# Squares built from the electrons' equations of motion: one C–H σ bond and one C–N σ bond of the molecule OC1C=N1

The molecule C₂H₃NO (SMILES OC1C=N1, with its heavy atoms numbered from the left). Bond lengths in Å: C2–N 1.49; C3–H7 1.06. We keep 4 electrons in 4 atom-centred combinations of RHF/cc-pVDZ orbitals, and freeze the other 26. They are 1 = sp(C3→H7), 2 = s(H7), 3 = sp(C2→N), 4 = sp(N→C2). Only the Coulomb integrals (pp|qq) are kept, and the mean field of the others is included in h.

H = Σ h_pq E_pq + ½ Σ (pq|rs) (E_pq E_rs − δ_qr E_ps), where E_pq = a†_p↑ a_q↑ + a†_p↓ a_q↓. It is defined by these rounded integrals, in units of 10 millihartree, with h_pq = h_qp and (pq|rs) = (qp|rs) = (rs|pq). Any others are zero.
h11 = −176, h22 = −134, h33 = −141, h44 = −164, h12 = −43, h13 = 7, h14 = 11, h23 = −7, h24 = −6, h34 = −37
(11|11) = 84, (11|22) = 52, (11|33) = 30, (11|44) = 33, (22|22) = 81, (22|33) = 21, (22|44) = 22, (33|33) = 77, (33|44) = 48, (44|44) = 86

Proved bounds are rounded outwards, and the gaps between them come from the printed numbers. Means, estimates and other approximate numbers below are rounded one at a time, so a list of them can miss its exact total in the last digit, and one that shows as zero may just be small. The bounds and gains that are used to compare choices come from unrounded coefficients, so a proof with rounded ones can differ from them. Choices that are combined are tuned again together, so their gains do not simply add.

The aim is to bound the lowest energy E of 4 electrons from below, with one pair of squares for each spin orbital. Write a1 = a_1↑, s1↓ = 2 a†_1↓ a_1↓ − 1, z1 = E_11 − 1, T12 = E_12 + E_21 and |A|² = A†A. In these terms,
H = −409 − 19 z1 + 1.5 z2 − 3.5 z3 − 18 z4 − 43 T12 + 7 T13 + 11 T14 − 7 T23 − 6 T24 − 37 T34 + 42 z1² + 40.5 z2² + 38.5 z3² + 43 z4² + 52 z1 z2 + 30 z1 z3 + 33 z1 z4 + 21 z2 z3 + 22 z2 z4 + 48 z3 z4

## A trial state

For an upper bound use a Gutzwiller state ψ. Start from the determinant with these molecular orbitals, given as unnormalized combinations of orbitals 1 to 4:
two electrons in each of (20, 18, 0, −1) and (−2, 3, 17, 20)
Expand it in occupations of the original orbitals, and multiply each term by g_p for every doubly occupied p, with g = (0.9, 0.8, 0.8, 0.8).
Summing exactly over its determinants gives, after rounding,
⟨z⟩ ≈ (0.15, −0.11, −0.14, 0.11), with the variances (0.42, 0.42, 0.39, 0.39)
⟨T12⟩ ≈ 1.92, ⟨T13⟩ ≈ −0.18, ⟨T14⟩ ≈ −0.31, ⟨T23⟩ ≈ 0.31, ⟨T24⟩ ≈ 0.26, ⟨T34⟩ ≈ 1.90
and E ≤ −546.95.

## The squares

The commutator [a_p, H] is a sum of hops h_pq a_q, plus a_p times the potential of the other electrons. Take an operator of that form, with adjustable coefficients:
B_p = (φ_p + Δ_p s_p↓) a_p + Σ f_pq a_q, with φ_p = v_p + Σ Λ_pq z_q, and both sums over q ≠ p.
If B_p were exactly [a_p, H − μN], and removing an electron from p and adding one to it each cost a sharp energy w, measured from the chemical potential μ, then w a_p + B_p and w a_p† − B_p† would both annihilate the ground state. Scaling w and B_p together only changes the weight of their squares, so our w needn't be that energy. So let G_p be (|w a_p + B_p|² + |w a_p† − B_p†|²)/4w, plus the same with the spins exchanged. Its terms with six fermion operators cancel, and expanding gives
G_p = w/2 + ½ Σ f_pq (1 − Λ_pq/2w) T_pq + Δ_p (2 z_p² − 1) + (1 + Δ_p/w) φ_p z_p + (Σ f_pq² + Δ_p² + φ_p²)/2w ≥ 0.
We allow an f_pq only where h_pq isn't zero. Then f_pq + f_qp ≈ 2 h_pq would pay for a whole hop, though it is usually best to pay for only part. Each Δ_p takes 2 Δ_p z_p² out of the repulsion, and the constant is least when w² ≈ Σ f_pq² + Δ_p² + v_p². Whatever hopping is left over can still be bounded by filling levels, and whatever repulsion is left over can be dropped, so long as it stays positive.

## Using only each orbital's own repulsion

Begin with every Λ = 0. For charges that add up to zero, the repulsion is at least about 14.8 Σ z², so equal Δ could be at most about 7.4. Tuning all the coefficients numerically, and keeping the best of five attempts after rounding, gives
w1 = 22.6, B1 = (−4.5 + 3.6 s1↓) a1 − 21.3 a2 + 2.9 a3 + 4.5 a4
w2 = 62.6, B2 = (9.7 + 11 s2↓) a2 − 59 a1 − 12.2 a3 − 9.7 a4
w3 = 25.3, B3 = (4.3 + 5.7 s3↓) a3 + 3.3 a1 − 5 a2 − 23.7 a4
w4 = 45.7, B4 = (−5.7 + 10.4 s4↓) a4 + 9.1 a1 − 7.1 a2 − 42.8 a3

Expanded and rounded, without the terms that round to zero, these give
G1 ≈ 19.1 − 5.2 z1 − 10.7 T12 + 1.5 T13 + 2.3 T14 + 7.2 z1²
G2 ≈ 51.8 + 11.4 z2 − 29.5 T12 − 6.1 T23 − 4.9 T24 + 22 z2²
G3 ≈ 19.8 + 5.3 z3 + 1.7 T13 − 2.5 T23 − 11.9 T34 + 11.4 z3²
G4 ≈ 35.5 − 7 z4 + 4.6 T14 − 3.6 T24 − 21.4 T34 + 20.8 z4²

What the unrounded G leave is
H − Σ G ≈ −535.1 − 13.8 z1 − 9.9 z2 − 8.8 z3 − 11 z4 − 2.9 T12 + 3.9 T13 + 4.2 T14 + 1.6 T23 + 2.4 T24 − 3.8 T34 + 34.8 z1² + 18.5 z2² + 27.1 z3² + 22.2 z4² + 52 z1 z2 + 30 z1 z3 + 33 z1 z4 + 21 z2 z3 + 22 z2 z4 + 48 z3 z4
Exact elimination shows that its quadratic part W(z), before rounding, is nonnegative for charges that add up to zero, so we can drop the square W(z − m), with the tuned centre m = (0.14, −0.09, −0.12, 0.07), which has the same sum as z. With the unrounded coefficients, that leaves a constant of at least −497.75 and a matrix of terms in the E_pq whose eigenvalues, rounded down, are −19.43, −6.62, −6.5 and −5.03. Filling the lowest gives E ≥ −497.75 − 2·19.43 − 2·6.62 = −549.85.

The lower bound is at most 2.90 below the upper bound. Evaluating each nonnegative part in ψ shows where that slack lies.

| part | slack |
| --- | --- |
| G1 | 0.08 |
| G2 | 0.14 |
| G3 | 0.09 |
| G4 | 0.13 |
| the dropped square W(z − m) | 1.91 |
| the one-electron part, above its minimum | 0.55 |

## Adding the other orbitals' charges

The Δ are limited by the patterns of charges on which W nearly vanishes, and it is smallest on about (−0.9, 0.9, −1.0, 1.0). These squares make each charge fluctuate, but say nothing about how different charges are correlated, so the bound acts as if they fluctuated together in the cheapest way. A term Λ_pq lets G_p limit the covariance of z_p and z_q, so it should help most where the covariance that the bound assumes is furthest from that in ψ. The table has every pair. The last column is the gain from allowing that pair's two Λ (computed, allowing several squares for each orbital, and not proved).

| pair | covariance that the bound assumes | in ψ | gain |
| --- | --- | --- | --- |
| 1–2 | −0.41 | −0.40 | 0.88 |
| 1–3 | 0.39 | −0.01 | 0.78 |
| 1–4 | −0.39 | −0.01 | 0.73 |
| 2–3 | −0.39 | −0.01 | 0.73 |
| 2–4 | 0.39 | −0.01 | 0.78 |
| 3–4 | −0.38 | −0.37 | 0.83 |

A pair can help with others though not alone, so we start from all those in the table, and leave out each in turn, smallest gain first, if 90% of their combined gain remains. With several squares still allowed, all the pairs in the table would together gain about 1.68, and 1–2 and 2–4 alone give 1.64 of that. With nothing rounded and no margin left for rounding, the whole table would raise the bound from about −549.34 to −547.66 (computed, not proved). Tuning again as before, with just one G for each orbital, gives
w1 = 55.7, B1 = (−9.5 + 15.5 s1↓ + 14.6 z2) a1 − 45.9 a2 + 6 a3 + 9.9 a4
w2 = 65.6, B2 = (9.4 + 19.9 s2↓ + 20.8 z1 − 0.7 z4) a2 − 52.4 a1 − 10.8 a3 − 9.1 a4
w3 = 33.4, B3 = (5.4 + 8 s3↓) a3 + 3.6 a1 − 5.5 a2 − 31.5 a4
w4 = 39.2, B4 = (−5.6 + 8.6 s4↓ − z2) a4 + 7 a1 − 5.5 a2 − 37 a3

Expanded and rounded, without the terms that round to zero, these give
G1 ≈ 35.4 − 12.1 z1 − 2.5 z2 − 19.9 T12 + 3 T13 + 5 T14 + 31 z1² + 1.9 z2² + 18.7 z1 z2
G2 ≈ 39 + 3 z1 + 12.3 z2 − 0.1 z4 − 22 T12 − 5.4 T23 − 4.6 T24 + 3.3 z1² + 39.8 z2² + 27.1 z1 z2 − 0.2 z1 z4 − 0.9 z2 z4
G3 ≈ 25.6 + 6.7 z3 + 1.8 T13 − 2.8 T23 − 15.8 T34 + 16 z3²
G4 ≈ 30.8 + 0.1 z2 − 6.8 z4 + 3.5 T14 − 2.8 T24 − 18.5 T34 + 17.2 z4² − 1.2 z2 z4

What the unrounded G leave is
H − Σ G ≈ −539.9 − 9.8 z1 − 8.4 z2 − 10.2 z3 − 11.1 z4 − T12 + 2.2 T13 + 2.6 T14 + 1.2 T23 + 1.4 T24 − 2.8 T34 + 7.7 z1² − 1.2 z2² + 22.5 z3² + 25.8 z4² + 6.2 z1 z2 + 30 z1 z3 + 33.2 z1 z4 + 21 z2 z3 + 24.1 z2 z4 + 48 z3 z4
Exact elimination shows that its quadratic part W(z), before rounding, is nonnegative for charges that add up to zero, so we can drop the square W(z − m), with the tuned centre m = (0, 0.08, −0.19, 0.11), which has the same sum as z. With the unrounded coefficients, that leaves a constant of at least −494.21 and a matrix of terms in the E_pq whose eigenvalues, rounded down, are −17.54, −9.43, −9.41 and −9.33. Filling the lowest gives E ≥ −494.21 − 2·17.54 − 2·9.43 = −548.15.

The lower bound is at most 1.20 below the upper bound. Evaluating each nonnegative part in ψ shows where that slack lies.

| part | slack |
| --- | --- |
| G1 | 0.20 |
| G2 | 0.24 |
| G3 | 0.08 |
| G4 | 0.07 |
| the dropped square W(z − m) | 0.23 |
| the one-electron part, above its minimum | 0.38 |

## Result

So −548.15 ≤ E ≤ −546.95 is proved for this Hamiltonian. The window is 1.20 wide (about 12 millihartree). Diagonalizing in floating point gives E ≈ −547.01, which isn't part of the proof.

# The same method for H₄⁻ as a straight chain with spacings 1.05 and 2.10 Å in turn

H₄⁻, as a straight chain with spacings 1.05 and 2.10 Å in turn. We keep all 5 electrons, in 4 atom-centred combinations of ROHF/6-31G orbitals of the doublet. They are 1 = s(H1), 2 = s(H2), 3 = s(H3), 4 = s(H4). Only the Coulomb integrals (pp|qq) are kept, and the mean field of the others is included in h.

H = Σ h_pq E_pq + ½ Σ (pq|rs) (E_pq E_rs − δ_qr E_ps), where E_pq = a†_p↑ a_q↑ + a†_p↓ a_q↓. It is defined by these rounded integrals, in units of 5 millihartree, with h_pq = h_qp and (pq|rs) = (qp|rs) = (rs|pq). Any others are zero.
h11 = −233, h22 = −262, h33 = −262, h44 = −233, h12 = −42, h13 = 13, h14 = −10, h23 = −22, h24 = 13, h34 = −42
(11|11) = 124, (11|22) = 72, (11|33) = 37, (11|44) = 26, (22|22) = 129, (22|33) = 59, (22|44) = 37, (33|33) = 129, (33|44) = 72, (44|44) = 124

The aim is to bound the lowest energy E of 5 electrons from below, with one pair of squares for each spin orbital. Write a1 = a_1↑, s1↓ = 2 a†_1↓ a_1↓ − 1, z1 = E_11 − 1, T12 = E_12 + E_21 and |A|² = A†A. In these terms,
H = −687 − 36 z1 − 29.5 z2 − 29.5 z3 − 36 z4 − 42 T12 + 13 T13 − 10 T14 − 22 T23 + 13 T24 − 42 T34 + 62 z1² + 64.5 z2² + 64.5 z3² + 62 z4² + 72 z1 z2 + 37 z1 z3 + 26 z1 z4 + 59 z2 z3 + 37 z2 z4 + 72 z3 z4

## A trial state

For an upper bound use a Gutzwiller state ψ. Start from the determinant with these molecular orbitals, given as unnormalized combinations of orbitals 1 to 4:
two electrons in each of (10, 8, 1, 0) and (0, 1, 8, 10)
one up electron in (−9, 10, 10, −9)
Expand it in occupations of the original orbitals, and multiply each term by g_p for every doubly occupied p, with g = (0.7, 0.8, 0.8, 0.7).
Summing exactly over its determinants gives, after rounding,
⟨z⟩ ≈ (0.35, 0.15, 0.15, 0.35), with the variances (0.34, 0.39, 0.39, 0.34)
⟨T12⟩ ≈ 1.44, ⟨T13⟩ ≈ −0.46, ⟨T14⟩ ≈ 0.25, ⟨T23⟩ ≈ 0.73, ⟨T24⟩ ≈ −0.46, ⟨T34⟩ ≈ 1.44
and E ≤ −790.98.

## Using only each orbital's own repulsion

Begin with every Λ = 0. For charges that add up to zero, the repulsion is at least about 23.2 Σ z², so equal Δ could be at most about 11.6. Tuning all the coefficients numerically, and keeping the best of five attempts after rounding, gives
w1 = 26.6, B1 = (−13.7 + 14.7 s1↓) a1 − 19.7 a2 + 6.4 a3 − 3.4 a4
w2 = 19.7, B2 = (−4.9 + 9.6 s2↓) a2 − 14.6 a1 − 7.3 a3 + 4.7 a4
w3 = 19.7, B3 = (−4.9 + 9.6 s3↓) a3 + 4.7 a1 − 7.3 a2 − 14.6 a4
w4 = 26.6, B4 = (−13.7 + 14.7 s4↓) a4 − 3.4 a1 + 6.4 a2 − 19.7 a3

Expanded and rounded, without the terms that round to zero, these give
G1 ≈ 14.5 − 21.3 z1 − 9.9 T12 + 3.2 T13 − 1.7 T14 + 29.4 z1²
G2 ≈ 10.5 − 7.3 z2 − 7.3 T12 − 3.7 T23 + 2.4 T24 + 19.2 z2²
G3 ≈ 10.5 − 7.3 z3 + 2.4 T13 − 3.7 T23 − 7.3 T34 + 19.2 z3²
G4 ≈ 14.5 − 21.3 z4 − 1.7 T14 + 3.2 T24 − 9.9 T34 + 29.4 z4²

What the unrounded G leave is
H − Σ G ≈ −737 − 14.7 z1 − 22.2 z2 − 22.2 z3 − 14.7 z4 − 24.9 T12 + 7.5 T13 − 6.6 T14 − 14.7 T23 + 7.5 T24 − 24.9 T34 + 32.6 z1² + 45.3 z2² + 45.3 z3² + 32.6 z4² + 72 z1 z2 + 37 z1 z3 + 26 z1 z4 + 59 z2 z3 + 37 z2 z4 + 72 z3 z4
Exact elimination shows that its quadratic part W(z), before rounding, is nonnegative for charges that add up to zero, so we can drop the square W(z − m), with the tuned centre m = (0.33, 0.17, 0.17, 0.33), which has the same sum as z. With the unrounded coefficients, that leaves a constant of at least −909.65 and a matrix of terms in the E_pq whose eigenvalues, rounded down, are 8.43, 14.2, 43.34 and 80.18. Filling the lowest gives E ≥ −909.65 + 2·8.43 + 2·14.2 + 43.34 = −821.05.

The lower bound is at most 30.07 below the upper bound.

| part | slack |
| --- | --- |
| G1 | 4.52 |
| G2 | 3.20 |
| G3 | 3.20 |
| G4 | 4.52 |
| the dropped square W(z − m) | 12.32 |
| the one-electron part, above its minimum | 2.30 |
| rounding of the total and of the rows above | 0.01 |

## Adding the other orbitals' charges

The Δ are limited by the patterns of charges on which W nearly vanishes, and it is smallest on about (−0.9, 1.0, −1.0, 0.9). The table has every pair. The last column is the gain from allowing that pair's two Λ (computed, allowing several squares for each orbital, and not proved).

| pair | covariance that the bound assumes | in ψ | gain |
| --- | --- | --- | --- |
| 1–2 | −0.22 | −0.24 | 2.48 |
| 1–3 | 0.22 | −0.06 | 2.62 |
| 1–4 | −0.20 | −0.04 | 2.12 |
| 2–3 | −0.25 | −0.10 | 2.18 |
| 2–4 | 0.22 | −0.06 | 2.62 |
| 3–4 | −0.22 | −0.24 | 2.48 |

A pair can help with others though not alone, so we start from all those in the table, and leave out each in turn, smallest gain first, if 90% of their combined gain remains. With several squares still allowed, all the pairs in the table would together gain about 4.88, and 2–4 and 3–4 alone give 4.64 of that. Tuning again as before, with just one G for each orbital, gives
w1 = 34.2, B1 = (−17.6 + 18.7 s1↓) a1 − 25.4 a2 + 8.1 a3 − 4.6 a4
w2 = 17.3, B2 = (−2.9 + 8.3 s2↓ − 3.7 z4) a2 − 12.8 a1 − 6.3 a3 + 4.7 a4
w3 = 41.7, B3 = (−18.9 + 24.9 s3↓ + 23.2 z4) a3 + 9.8 a1 − 15.2 a2 − 22.2 a4
w4 = 44.7, B4 = (−25.6 + 26.7 s4↓ − 4.2 z2 + 12.9 z3) a4 − 6 a1 + 11.4 a2 − 28.2 a3

Expanded and rounded, without the terms that round to zero, these give
G1 ≈ 18.7 − 27.2 z1 − 12.7 T12 + 4.1 T13 − 2.3 T14 + 37.4 z1²
G2 ≈ 9.1 − 4.3 z2 + 0.6 z4 − 6.4 T12 − 3.2 T23 + 2.6 T24 + 16.6 z2² + 0.4 z4² − 5.5 z2 z4
G3 ≈ 17.5 − 30.2 z3 − 10.5 z4 + 4.9 T13 − 7.6 T23 − 8 T34 + 49.8 z3² + 6.5 z4² + 37.1 z3 z4
G4 ≈ 21.7 + 2.4 z2 − 7.4 z3 − 40.9 z4 − 3 T14 + 6 T24 − 12.1 T34 + 0.2 z2² + 1.9 z3² + 53.4 z4² − 1.2 z2 z3 − 6.7 z2 z4 + 20.6 z3 z4

What the unrounded G leave is
H − Σ G ≈ −754.1 − 8.8 z1 − 27.6 z2 + 8.1 z3 + 14.8 z4 − 22.9 T12 + 4.1 T13 − 4.7 T14 − 11.3 T23 + 4.4 T24 − 21.9 T34 + 24.6 z1² + 47.7 z2² + 12.8 z3² + 1.8 z4² + 72 z1 z2 + 37 z1 z3 + 26 z1 z4 + 60.2 z2 z3 + 49.2 z2 z4 + 14.3 z3 z4
Exact elimination shows that its quadratic part W(z), before rounding, is nonnegative for charges that add up to zero, so we can drop the square W(z − m), with the tuned centre m = (0.33, 0.16, 0.17, 0.34), which has the same sum as z. With the unrounded coefficients, that leaves a constant of at least −918.97 and a matrix of terms in the E_pq whose eigenvalues, rounded down, are 10.33, 17.51, 46.85 and 71.79. Filling the lowest gives E ≥ −918.97 + 2·10.33 + 2·17.51 + 46.85 = −816.44.

The lower bound is at most 25.46 below the upper bound.

| part | slack |
| --- | --- |
| G1 | 5.76 |
| G2 | 3.12 |
| G3 | 6.80 |
| G4 | 7.57 |
| the dropped square W(z − m) | 0.22 |
| the one-electron part, above its minimum | 1.98 |
| rounding of the total and of the rows above | 0.01 |

## Result

So −816.44 ≤ E ≤ −790.98 is proved for this Hamiltonian. The window is 25.46 wide (about 127 millihartree). Diagonalizing in floating point gives E ≈ −791.27, which isn't part of the proof.

# The same method for H₄⁻ as a straight chain with spacings 1.05 and 1.30 Å in turn

H₄⁻, as a straight chain with spacings 1.05 and 1.30 Å in turn. We keep all 5 electrons, in 4 atom-centred combinations of ROHF/6-31G orbitals of the doublet. They are 1 = s(H1), 2 = s(H2), 3 = s(H3), 4 = s(H4). Only the Coulomb integrals (pp|qq) are kept, and the mean field of the others is included in h.

H = Σ h_pq E_pq + ½ Σ (pq|rs) (E_pq E_rs − δ_qr E_ps), where E_pq = a†_p↑ a_q↑ + a†_p↓ a_q↓. It is defined by these rounded integrals, in units of 5 millihartree, with h_pq = h_qp and (pq|rs) = (qp|rs) = (rs|pq). Any others are zero.
h11 = −245, h22 = −293, h33 = −293, h44 = −245, h12 = −46, h13 = 16, h14 = −9, h23 = −46, h24 = 16, h34 = −46
(11|11) = 125, (11|22) = 76, (11|33) = 44, (11|44) = 30, (22|22) = 146, (22|33) = 80, (22|44) = 44, (33|33) = 146, (33|44) = 76, (44|44) = 125

The aim is to bound the lowest energy E of 5 electrons from below, with one pair of squares for each spin orbital. Write a1 = a_1↑, s1↓ = 2 a†_1↓ a_1↓ − 1, z1 = E_11 − 1, T12 = E_12 + E_21 and |A|² = A†A. In these terms,
H = −726 − 32.5 z1 − 20 z2 − 20 z3 − 32.5 z4 − 46 T12 + 16 T13 − 9 T14 − 46 T23 + 16 T24 − 46 T34 + 62.5 z1² + 73 z2² + 73 z3² + 62.5 z4² + 76 z1 z2 + 44 z1 z3 + 30 z1 z4 + 80 z2 z3 + 44 z2 z4 + 76 z3 z4

## A trial state

For an upper bound use a Gutzwiller state ψ. Start from the determinant with these molecular orbitals, given as unnormalized combinations of orbitals 1 to 4:
two electrons in each of (10, 8, 2, −1) and (−1, 2, 8, 10)
one up electron in (10, −9, −9, 10)
Expand it in occupations of the original orbitals, and multiply each term by g_p for every doubly occupied p, with g = (0.7, 0.9, 0.9, 0.7).
Summing exactly over its determinants gives, after rounding,
⟨z⟩ ≈ (0.36, 0.14, 0.14, 0.36), with the variances (0.33, 0.44, 0.44, 0.33)
⟨T12⟩ ≈ 1.37, ⟨T13⟩ ≈ −0.44, ⟨T14⟩ ≈ −0.06, ⟨T23⟩ ≈ 1.05, ⟨T24⟩ ≈ −0.44, ⟨T34⟩ ≈ 1.37
and E ≤ −855.34.

## Using only each orbital's own repulsion

Begin with every Λ = 0. For charges that add up to zero, the repulsion is at least about 22.68 Σ z², so equal Δ could be at most about 11.3. Tuning all the coefficients numerically, and keeping the best of five attempts after rounding, gives
w1 = 21.5, B1 = (−13.1 + 13.2 s1↓) a1 − 15 a2 + 4.7 a3 + 0.5 a4
w2 = 24.3, B2 = (−4.2 + 10.3 s2↓) a2 − 17 a1 − 12.7 a3 + 5.3 a4
w3 = 24.3, B3 = (−4.2 + 10.3 s3↓) a3 + 5.3 a1 − 12.7 a2 − 17 a4
w4 = 21.5, B4 = (−13.1 + 13.2 s4↓) a4 + 0.5 a1 + 4.7 a2 − 15 a3

Expanded and rounded, without the terms that round to zero, these give
G1 ≈ 11.3 − 21.1 z1 − 7.5 T12 + 2.4 T13 + 0.3 T14 + 26.4 z1²
G2 ≈ 14.2 − 6 z2 − 8.5 T12 − 6.4 T23 + 2.7 T24 + 20.6 z2²
G3 ≈ 14.2 − 6 z3 + 2.7 T13 − 6.4 T23 − 8.5 T34 + 20.6 z3²
G4 ≈ 11.3 − 21.1 z4 + 0.3 T14 + 2.4 T24 − 7.5 T34 + 26.4 z4²

What the unrounded G leave is
H − Σ G ≈ −777.2 − 11.4 z1 − 14 z2 − 14 z3 − 11.4 z4 − 30 T12 + 11 T13 − 9.5 T14 − 33.3 T23 + 11 T24 − 30 T34 + 36.1 z1² + 52.4 z2² + 52.4 z3² + 36.1 z4² + 76 z1 z2 + 44 z1 z3 + 30 z1 z4 + 80 z2 z3 + 44 z2 z4 + 76 z3 z4
Exact elimination shows that its quadratic part W(z), before rounding, is nonnegative for charges that add up to zero, so we can drop the square W(z − m), with the tuned centre m = (0.38, 0.12, 0.12, 0.38), which has the same sum as z. With the unrounded coefficients, that leaves a constant of at least −996.81 and a matrix of terms in the E_pq whose eigenvalues, rounded down, are 6.5, 24.5, 46.33 and 113.93. Filling the lowest gives E ≥ −996.81 + 2·6.5 + 2·24.5 + 46.33 = −888.48.

The lower bound is at most 33.14 below the upper bound.

| part | slack |
| --- | --- |
| G1 | 4.41 |
| G2 | 3.33 |
| G3 | 3.33 |
| G4 | 4.41 |
| the dropped square W(z − m) | 15.95 |
| the one-electron part, above its minimum | 1.70 |
| rounding of the total and of the rows above | 0.01 |

## Adding the other orbitals' charges

The Δ are limited by the patterns of charges on which W nearly vanishes, and it is smallest on about (−0.8, 1.0, −1.0, 0.8). The table has every pair. The last column is the gain from allowing that pair's two Λ (computed, allowing several squares for each orbital, and not proved).

| pair | covariance that the bound assumes | in ψ | gain |
| --- | --- | --- | --- |
| 1–2 | −0.22 | −0.23 | 2.91 |
| 1–3 | 0.22 | −0.05 | 4.86 |
| 1–4 | −0.17 | −0.04 | 3.60 |
| 2–3 | −0.28 | −0.16 | 4.09 |
| 2–4 | 0.22 | −0.05 | 4.86 |
| 3–4 | −0.22 | −0.23 | 2.91 |

A pair can help with others though not alone, so we start from all those in the table, and leave out each in turn, smallest gain first, if 90% of their combined gain remains. With several squares still allowed, all the pairs in the table would together gain about 7.02, and 2–3 and 2–4 alone give 6.64 of that. Tuning again as before, with just one G for each orbital, gives
w1 = 40.6, B1 = (−25 + 24.7 s1↓) a1 − 28.5 a2 + 8.7 a3 + 0.4 a4
w2 = 15.5, B2 = (9.1 + 4.5 s2↓ − 18.1 z3 − 23.9 z4) a2 − 10.9 a1 − 12.5 a3 + 6 a4
w3 = 34.5, B3 = (−6.3 + 15.6 s3↓ + 6.4 z2) a3 + 7.4 a1 − 16 a2 − 24.1 a4
w4 = 22.4, B4 = (−13.7 + 13.4 s4↓ − 3.2 z2) a4 + 0.2 a1 + 5.2 a2 − 15.6 a3

Expanded and rounded, without the terms that round to zero, these give
G1 ≈ 21.7 − 40.2 z1 − 14.3 T12 + 4.4 T13 + 0.2 T14 + 49.4 z1²
G2 ≈ 16.6 + 11.7 z2 − 10.6 z3 − 14 z4 − 5.5 T12 − 9.9 T23 + 5.3 T24 + 9 z2² + 10.6 z3² + 18.4 z4² − 23.4 z2 z3 − 30.8 z2 z4 + 27.9 z3 z4
G3 ≈ 18.7 − 1.2 z2 − 9.1 z3 + 3.7 T13 − 7.3 T23 − 12.1 T34 + 0.6 z2² + 31.2 z3² + 9.3 z2 z3
G4 ≈ 12 + 2 z2 − 21.9 z4 + 0.1 T14 + 2.8 T24 − 7.8 T34 + 0.2 z2² + 26.8 z4² − 5.1 z2 z4

What the unrounded G leave is
H − Σ G ≈ −795.1 + 7.7 z1 − 32.5 z2 − 0.2 z3 + 3.4 z4 − 26.3 T12 + 8 T13 − 9.3 T14 − 28.8 T23 + 7.9 T24 − 26.2 T34 + 13.1 z1² + 63.2 z2² + 31.2 z3² + 17.3 z4² + 76 z1 z2 + 44 z1 z3 + 30 z1 z4 + 94.1 z2 z3 + 80 z2 z4 + 48.1 z3 z4
Exact elimination shows that its quadratic part W(z), before rounding, is nonnegative for charges that add up to zero, so we can drop the square W(z − m), with the tuned centre m = (0.38, 0.12, 0.11, 0.39), which has the same sum as z. With the unrounded coefficients, that leaves a constant of at least −1010.63 and a matrix of terms in the E_pq whose eigenvalues, rounded down, are 10.25, 30.1, 48.08 and 104.51. Filling the lowest gives E ≥ −1010.63 + 2·10.25 + 2·30.1 + 48.08 = −881.85.

The lower bound is at most 26.51 below the upper bound.

| part | slack |
| --- | --- |
| G1 | 8.27 |
| G2 | 6.91 |
| G3 | 4.74 |
| G4 | 4.79 |
| the dropped square W(z − m) | 0.27 |
| the one-electron part, above its minimum | 1.52 |
| rounding of the total and of the rows above | 0.01 |

## Result

So −881.85 ≤ E ≤ −855.34 is proved for this Hamiltonian. The window is 26.51 wide (about 133 millihartree). Diagonalizing in floating point gives E ≈ −856.00, which isn't part of the proof.